Is Seidl's plan optimal for two electrons with a softened Coulomb repulsion?

On a continuous line, the unit cells from x = 0 to 10 have constant densities ρ = A 0.1, B 0.2, C 0.3, D 0.3, E 0.1, F 0.1, G 0.1, H 0.2, J 0.3, K 0.3. Pairs at distance d repel with w = 1/√(d² + 81). V is the least mean repulsion of any plan, a joint distribution of the 2 positions with density ρ.

Bounds on V are rounded outwards (lower ones down, upper ones up), and percentages come from the printed numbers. Numbers after “at least” are rounded down, and those after “within” up, as is the constant κ.

With ∫xρ = 10.7 and ∫x²ρ ≈ 75.47, the mean d² of a pair is at most 2(75.47 − 114.49/2) ≈ 36.5, which would need a fixed centre of mass. As w is falling and convex in d², V ≥ 0.092.

The running totals of ρ are 0.1, 0.3, 0.6, 0.9, 1, 1.1, 1.2, 1.4, 1.7, 2. Seidl's plan puts particles where they reach t and t + 1, for t uniform in (0, 1), moving linearly through
t | positions | repulsion, at the unrounded positions
0 | 0, 5 | 0.097
0.1 | 1, 6 | 0.097
0.2 | 1.5, 7 | 0.095
0.3 | 2, 7.5 | 0.095
0.4 | 2.33, 8 | 0.094
0.6 | 3, 8.67 | 0.094
0.7 | 3.33, 9 | 0.094
0.9 | 4, 9.67 | 0.094
1 | 5, 10 | 0.097
Integrating over t gives V ≤ 0.09480425. The plan would be optimal if w were convex in d, but w is concave below d ≈ 6.36. The tangent at d = 11.45 stays under w down to 0, and using it on that stretch makes w convex and gives V ≥ 0.09071851. The two differ because neighbours come within 5.00.

A plan on cell centres becomes a continuous one, with the same distances, when all particles slide together across their cells. This one gives V ≤ 0.094049:
probability | cells | d | repulsion, rounded
0.1 | AJ | 8 | 0.083045
0.2 | BJ | 7 | 0.087706
0.3 | CK | 7 | 0.087706
0.1 | DG | 3 | 0.105409
0.2 | DH | 4 | 0.101535
0.1 | EF | 1 | 0.110432

For a lower bound, take any plan and round each coordinate up or down at random, independently and without bias, to a mesh of spacing h. That adds a variance of h²/6 on average, so if w″ ≤ κ the repulsion rises by at most κh²/6 for each pair. Here w″ peaks at d² = 121.5, and κ = 0.000278 suffices. Whatever the plan, each cell's weight goes equally to its ends, giving node occupations m. So for any potential u on the nodes, the rounded plan costs at least the mesh bound, Σmu + min(repulsion − Σu), minimized over all their configurations. For h = 1, with an optimal u rounded:
x = 0, 1, 2, 3, 4, 5, 6, 7, 8, 9, 10: m = 0.05, 0.15, 0.25, 0.3, 0.2, 0.1, 0.1, 0.15, 0.25, 0.3, 0.15; u = 0, 0.00466, 0.009339, 0.014083, 0.017958, 0.019924, 0.019244, 0.016188, 0.011782, 0.007104, 0.00236
Rounded down, Σmu is 0.0226259 and the minimum is 0.0712628, with particles at 2 and 9.

Finer meshes, with upper bounds from sliding plans across cells of side h (the best of which stands for V in gap/V), give
h | nodes | mesh bound | κh²/6, rounded up | V ≥ | V ≤ | gap/V | time
1 | 11 | 0.093888 | 0.000047 | 0.093841 | 0.094049 | 0.22% | 0.01 s
1/2 | 21 | 0.093953 | 0.000012 | 0.093941 | 0.093999 | 0.062% | 0.01 s
1/4 | 41 | 0.0939713 | 0.0000029 | 0.0939684 | 0.0939822 | 0.015% | 0.01 s
1/8 | 81 | 0.0939757 | 0.0000008 | 0.0939749 | 0.0939786 | 0.0039% | 0.02 s
1/16 | 161 | 0.09397683 | 0.00000019 | 0.09397664 | 0.09397757 | 0.00099% | 0.04 s
1/32 | 321 | 0.09397711 | 0.00000005 | 0.09397706 | 0.09397730 | 0.00026% | 0.1 s

In the finest mesh plan, particles come as close as 0.031, and the centre of mass has variance 0.31, against 1.5 in Seidl's. A particle's mean distance to its nearest neighbour, by its cell, is (uncertified)
cell | A | B | C | D | E | F | G | H | J | K
Seidl's plan | 5.00 | 5.38 | 5.64 | 5.67 | 5.33 | 5.00 | 5.25 | 5.54 | 5.67 | 5.56
mesh plan | 7.63 | 7.13 | 6.97 | 3.73 | 1.00 | 1.00 | 2.67 | 4.31 | 7.27 | 6.97

The best of these bounds are 0.09397706 ≤ V ≤ 0.09397730, so Seidl's plan is too high by at least 0.87%. Changing the range in w = 1/√(d² + s), and taking the better of the mesh h = 1/16 and the bounds from Seidl's plan:
s | V ≥ | V ≤ | Seidl's plan | which is
6.25 | 0.1657 | 0.1658 | 0.1658 | optimal, as the tangent at d = 3.19 leaves w unchanged at all its distances
30.25 | 0.128291 | 0.128295 | 0.128594 | too high by at least 0.23%
210.25 | 0.063949 | 0.063951 | 0.064478 | too high by at least 0.82%
729 | 0.0361633 | 0.0361635 | 0.0362906 | too high by at least 0.35%